Hydrogen in a spherical cavity with a Robin wall: Temple and Lehmann bounds

In atomic units, H = −½∇² − 1/r acts in the 3D continuum region r < 1.5, with ∂ψ/∂r = ½ψ at r = 1.5. Enclose E, the lowest level with ℓ = 0. Levels are counted within that sector.

Bounds, including intermediate ones, are rounded outwards (lower ones down, upper ones up). Gaps and percentages come from the printed numbers.

If E < ρ ≤ E₂, the second level, then (H − E)(H − ρ) ≥ 0. That gives Temple's E ≥ ⟨H⟩ − variance/(ρ − ⟨H⟩) whenever ⟨H⟩ < ρ. A polynomial with one node whose local energy Hψ/ψ is proved to exceed 2.13 shows that E₂ does too. Rounding down, take ρ = 2.1.

Put r = 1.5x and write the radial function as f(x). On 0 < x < 1,
  Hf = [−2x f″ − 4f′ − 6f]/(9x).
The measure is x² dx, and f needs f′(1) = (3/4)f(1). The first three basis functions are
  f₁ = 1 + 3x,  Hf₁ = −2/x − 2
  f₂ = 5x − x²,  Hf₂ = −(20/9)/x − 2 + (2/3)x
  f₃ = 9x² − 5x³,  Hf₃ = −12 + (22/3)x + (10/3)x²
i, j | ⟨fᵢ, fⱼ⟩ | ⟨fᵢ, Hfⱼ⟩ | ⟨Hfᵢ, Hfⱼ⟩
1, 1 | 109/30 | −31/6 | 28/3
1, 2 | 71/20 | −74/15 | 83/9
2, 2 | 73/21 | −1267/270 | 3706/405
1, 3 | 349/105 | −133/30 | 76/9
2, 3 | 183/56 | −1319/315 | 3401/405
3, 3 | 781/252 | −509/140 | 8024/945

Alone, f₁ has ⟨H⟩ = −155/109 ≈ −1.4220 and variance 0.5467. Subtracting 0.5467/3.522 ≈ 0.1552 gives E ≥ −1.578.
The 2×2 secular equation 6273ε² − 3764ε − 21028 = 0 has roots −1.5552 and 2.1554 (rounded up), so E ≤ −1.5552. Lehmann's vector, which maximizes the Temple bound, is near
  f = 9f₁ − 8f₂ = 9 − 13x + 8x²,
  Hf = −(2/9)/x − 2 − (16/3)x,
with ⟨H⟩ = −15925/10539 ≈ −1.5111 and variance 0.1627. Subtracting 0.1627/3.611 ≈ 0.0451 gives E ≥ −1.5562.
The 3×3 secular equation 19989ε³ − 240317ε² + 68096ε + 762552 = 0 has roots −1.5554, 2.1453 and 11.433 (rounded up), so E ≤ −1.5554. Lehmann's vector is near
  f = 70f₁ − 62f₂ + f₃ = 70 − 100x + 71x² − 5x³,
  Hf = −(20/9)/x − 28 − 34x + (10/3)x²,
with ⟨H⟩ ≈ −1.53902 and variance 0.06219. Subtracting 0.06219/3.639 ≈ 0.01709 gives E ≥ −1.5562.

More polynomials close the gap, which is given relative to Δ = E₂ − E ≈ 3.69:
functions | Ritz upper | Temple with Ritz's vector | Lehmann lower | gap/Δ | seconds
1 | −1.42 | −1.58 | −1.58 | 0.043 | 0.002
2 | −1.55528 | −1.55878 | −1.55612 | 2.3e-4 | 0.002
3 | −1.55542 | −1.55732 | −1.55605 | 1.7e-4 | 0.004
4 | −1.5555696 | −1.5555862 | −1.5555795 | 2.7e-6 | 0.005
6 | −1.5555701225 | −1.5555701305 | −1.5555701266 | 1.1e-9 | 0.006

At ρ = 2.1, raising the lower bound from −1.55605 to −1.5555701266 closes 76% of the 3-function gap.

The sector's lowest level of H + gr² is concave in g, with slope ⟨r²⟩. Local-energy bounds put it above −1.542045 at g = 0.01, above −1.569115 at g = −0.01 and below −1.555570 at g = 0. The two chords give 1.3525 ≤ ⟨r²⟩ ≤ 1.3545.